Sturmian bounds for H₇⁶⁺ as a hexagonal pyramid

Nuclei 1–6 (charge 1) are at height z = 0, 3 from the z axis, at azimuths 0°, 60°, …, 300°; nucleus 7 (charge 1) is at (0,0,3.6). They are held fixed. An electron in ℝ³, at distances r₁, …, r₇ from them, has H = −½Δ − 1/r₁ − … − 1/r₇ in atomic units. We enclose its ground energy E.

Bounds are rounded outwards (lower ones down, upper ones up), and the ratios Mv/v up for E's lower bound and down for its upper one. Gaps and percentages of −E come from the printed bounds.

The point group C₆v makes the sites within {1–6} equivalent. The table gives the distances Rᵢⱼ, the potential of the other charges Zⱼ, and ⟨H⟩ (rounded up) in each nucleus's own 1s orbital. Distances, overlaps and matrices are shown rounded, but used unrounded.
site | to 1 | to 2 | to 3 | to 4 | to 5 | to 6 | to 7 | Σ Zⱼ/Rᵢⱼ | 1s energy
1 | 0 | 3 | 5.20 | 6 | 5.20 | 3 | 4.69 | 1.43 | −1.92
7 | 4.69 | 4.69 | 4.69 | 4.69 | 4.69 | 4.69 | 0 | 1.28 | −1.77
Site 1 gives E ≤ −1.92, and merging all 7 units of charge gives E ≥ −24.5.

In the inner product of −½Δ + k²/2, k/rᵢ = Σₙ Pᵢₙ/n, where Pᵢₙ projects on the n² Sturmians of shell n about site i (hydrogen orbitals, all with exponent k). So H ≥ −k²/2 exactly when K = Σ ZᵢPᵢₙ/n is at most k (Birman–Schwinger). Past shell N, replacing 1/n by 1/(N+1) raises K and gives a lower bound on E, while replacing it by 0 gives an upper bound. As Σₙ Pᵢₙ = 1, either leaves a finite matrix.

For N = 1, K ≤ 3.5 + ½Σ ZᵢPᵢ₁, and that sum's nonzero eigenvalues are those of Mᵢⱼ = S(Rᵢⱼ)Zⱼ, with the overlap S(R) = (1+kR)e^(−kR). For a positive v, the top one lies between the least and greatest (Mv)ᵢ/vᵢ (Collatz–Wielandt). At k = 4.1, S(3) = 6.1×10⁻⁵ and the rest are under 0.0005. With v = 1 the greatest ratio is 1.001. So K ≤ 3.5 + 1.001/2 ≤ 4.1, and E ≥ −8.405.
For the upper bound, K ≥ Σ ZᵢPᵢ₁. At k = 1.25, S(3) = 0.112, S(4.69) = 0.020, S(5.20) = 0.011 and S(6) = 0.0047. With v = 1 on {1–6} alone the least ratio is 1.250. So K reaches 1.250 ≥ 1.25, and E ≤ −0.78125.

More shells, with k tuned, give these bounds in interval arithmetic. Only functions invariant under C₆v are needed, as the ground state is positive.
N | functions | tail 7/(N+1) | lower | upper | gap/(−E) | time
1 | 2 | 7/2 | −8.01 | −0.78 | 336% | 10 ms
2 | 7 | 7/3 | −4.51 | −1.04 | 161% | 10 ms
3 | 16 | 7/4 | −3.16 | −1.39 | 82% | 20 ms
4 | 30 | 7/5 | −2.55 | −1.72 | 39% | 10 ms
6 | 77 | 1 | −2.22 | −2.05 | 7.9% | 20 ms
8 | 159 | 7/9 | −2.173 | −2.126 | 2.2% | 40 ms
12 | 463 | 7/13 | −2.159 | −2.144 | 0.70% | 0.2 s
16 | 1017 | 7/17 | −2.1552 | −2.1498 | 0.25% | 1.4 s
20 | 1894 | 1/3 | −2.1543 | −2.1513 | 0.14% | 5.0 s
From N = 12 to 20 the gap falls like N^−3.2. The upper bound passes site 1's −1.92 by N = 6. An uncertified Ritz calculation in 337 Gaussians gives −2.1531.

A cut only misprices the weight beyond it. Here, uncertified, are the N = 20 trial state's weights ⟨Pᵢₙ⟩ in percent, the Gaussians' ⟨1/rᵢ⟩ = −∂E/∂Zᵢ, and the same derivative of the N = 2 lower bound.
site | n=1 | 2 | 3 | 4 | 5 | 6 | 7 | n>7 | ⟨1/rᵢ⟩ | at N=2
1 | 8.2 | 10.3 | 14.7 | 19.3 | 18.1 | 12.8 | 8.0 | 8.6 | 0.370 | 1.33
7 | 1.3 | 2.9 | 8.9 | 21.0 | 30.0 | 21.4 | 6.6 | 7.9 | 0.265 | 0.996
So ⟨−½Δ⟩ ≈ −2.153 + 6×0.370 + 0.265 ≈ 0.33. Cutting only some sites from 12 shells to 2 drops the lower bound from −2.159 to −4.501 for {1–6} (109% of −E) and −2.344 for {7} (8.6%).

Multiplying every length by t, at N = 12, with the nuclear repulsion U ≥ 4.935/t:
t | E | gap/(−E) | E + U at least
0.25 | [−6.6403, −6.6373] | 0.045% | 13.0
0.5 | [−3.8581, −3.8532] | 0.13% | 6.01
0.75 | [−2.7508, −2.7429] | 0.29% | 3.82
1 | [−2.159, −2.144] | 0.70% | 2.77
1.25 | [−1.795, −1.771] | 1.4% | 2.15
1.5 | [−1.558, −1.518] | 2.6% | 1.73
2 | [−1.292, −1.193] | 8.3% | 1.17